Relaxation of a shock in a biased exclusion process with up to 3 particles a site

A particle hops from a site with a to a neighbour with b at rate u(a)v(b) times 4/5 to the right and 1/5 to the left, where u(1…3) = 1, 2, 3 and v(0…2) = 3, 3, 1. Detailed balance makes minus the generator similar to a symmetric H = Σhᵢ on the infinite chain. Bound Δ, the infimum of its positive spectrum over finite changes to the empty chain, the full chain and the kink that is empty on the left and full on the right.

All bounds are rounded outwards (lower ones down, upper ones up). The percentage width comes from the printed bounds, as does the percentage after “more than”, which is rounded up.

By occupations, minus the generator has these nonzero blocks on one bond:
01 10 (and 1 more with this spectrum): [[3,−3], [−12,12]]/5, eigenvalues 0, 3
02 11 20: [[6,−6,0], [−12,15,−3], [0,−24,24]]/5, eigenvalues 0, 3, 6
03 12 21 30: [[9,−9,0,0], [−4,10,−6,0], [0,−24,25,−1], [0,0,−36,36]]/5, characteristic polynomial x(25x³ − 400x² + 1933x − 2646), eigenvalues 0, 2.32, 5.73, 7.94
13 22 31: [[9,−9,0], [−8,10,−2], [0,−36,36]]/5, characteristic polynomial x(5x² − 55x + 126), eigenvalues 0, (55 − √505)/10, (55 + √505)/10
The largest eigenvalue of any block is at most 8. The slowest blocks on two bonds are
001 010 100 (and 1 more with this spectrum): [[3,−3,0], [−12,15,−3], [0,−12,12]]/5, eigenvalues 0, 9/5, 21/5
002 011 020 101 110 200: [[6,−6,0,0,0,0], [−12,18,−3,−3,0,0], [0,−24,30,0,−6,0], [0,−12,0,15,−3,0], [0,0,−12,−12,27,−3], [0,0,0,0,−24,24]]/5, eigenvalues 0, 9/5, 18/5, 21/5, 6, …
3 particles: eigenvalues 0, 1.78, 2.97, 3.92, 5.46, …
4 particles: eigenvalues 0, 2.02, 3.57, 4.19, 5.42, …
5 particles: eigenvalues 0, 1.68, 4.01, 4.19, 5.72, …
6 particles: eigenvalues 0, 1.60, 3.07, 4.59, 5.55, …
133 223 232 313 322 331: [[9,−9,0,0,0,0], [−8,13,−3,−2,0,0], [0,−12,15,0,−3,0], [0,−36,0,45,−9,0], [0,0,−12,−8,22,−2], [0,0,0,0,−36,36]]/5, eigenvalues 0, 1.94, 3.78, 4.39, 7.79, …

Upper bounds. A lone particle or hole has the band w(1 − (4/5)cos k), with w = 3, so Δ ≤ 3/5. A kink's sector has exactly one zero mode, so by min–max the second level of any truncation is at least Δ. The configurations …00233…, …001133…, …003233…, …0010133…, …002033…, …0012233…, …0033233… give [[9,−6,−3,0,0,0,0], [−12,27,0,−3,−3,−9,0], [−12,0,24,0,0,−9,−3], [0,−12,0,27,0,0,0], [0,−24,0,0,39,0,0], [0,−8,−4,0,0,26,0], [0,0,−12,0,0,0,24]]/5, whose lowest level is about 0.469 and whose second is at most 3.56. A droplet, a few particles in the empty chain or holes in the full one, has no zero mode, so its first level counts. It is taken up to translation, at k = 0. Keeping more and more configurations:
sector of | configurations kept | Δ ≤ | seconds, including any abandoned larger truncations
…0033… | 5, 22, 198 | 2.65, 1.77, 0.950 | 0.6
…00133… | 7, 27, 232 | 3.27, 2.02, 0.948 | 0.7
…00233… | 7, 27, 232 | 3.56, 1.73, 0.899 | 0.6
…00200… | 3, 5, 9, 15, 31 | 1.85, 1.44, 1.28, 1.23, 1.21 | 0.04
…00300… | 6, 15, 45, 120, 496 | 3.12, 2.26, 1.94, 1.85, 1.82 | 0.8
…003100… | 10, 31, 122, 441 | 4.51, 3.18, 2.64, 2.48 | 1
…33133… | 3, 5, 9, 15, 31 | 1.95, 1.44, 1.27, 1.22, 1.21 | 0.03
…33033… | 6, 15, 45, 120, 496 | 3.61, 2.34, 1.93, 1.83, 1.80 | 0.9
…330233… | 10, 31, 122, 441 | 5.25, 3.49, 2.69, 2.47 | 1

Lower bounds. Let εₘ be the least nonzero level of m consecutive terms with open ends. Terms more than 1 apart commute, so their products are ≥ 0, and ‖h‖ ≤ 8. Squaring the block and adding its translates, as Knabe did, then gives Δ ≥ (mεₘ − 8)/(m − 1), which no length below makes positive. More flexibly, a semidefinite program makes Σᵢⱼhᵢhⱼ/(m − |i − j|) − γΣhᵢ/m + Y⊗1 − 1⊗Y ≥ 0 on the block, where Y acts on the excited states of m − 1 terms, within each class of strings that they connect. Over all translates Y cancels and only distant products are missing, so H² ≥ γH and Δ ≥ γ.
m | largest matrix | εₘ ≥ | particles in it | unknowns in Y | γ | seconds
2 | 12 | 1.596 | 6 | 14 | 0.5972 | 0.05
3 | 44 | 1.220 | 9 | 258 | 0.599999 | 0.2
4 | 155 | 1.014 | 11 | – | not run | 0.06
5 | 580 | 0.8923 | 14 | – | not run | 1

What mattered at m = 3. Each version of that inequality is limited by a worst block state (uncertified), whose products at distance 0, 1, … add up to about the best γ, in units of its energy. With Y = 0 it has 29, 47, 24% of its energy on successive terms, whereas Y forces equal shares.
version | % of its energy in the leading parts of h, by particles n on the bond | products by distance | γ
Y = 0 | n = 4: 36, n = 5: 29, n = 3: 23, n = 2: 12 | 3.202, −2.928, 0.001 | 0.274
no products beyond distance 1 | n = 5: 54, n = 1: 41, n = 4: 2, n = 2: 2, the rest: 1 | 3.010, −2.410 | 0.59947
full | n = 5: 57, n = 1: 43 | 3.000, −2.400, ≈0 | 0.599999

So 0.599999 ≤ Δ ≤ 3/5, a width of under 0.001% of the upper bound. No kink or droplet has a positive level more than 0.00017% below the lower of the lone particle's and hole's bands.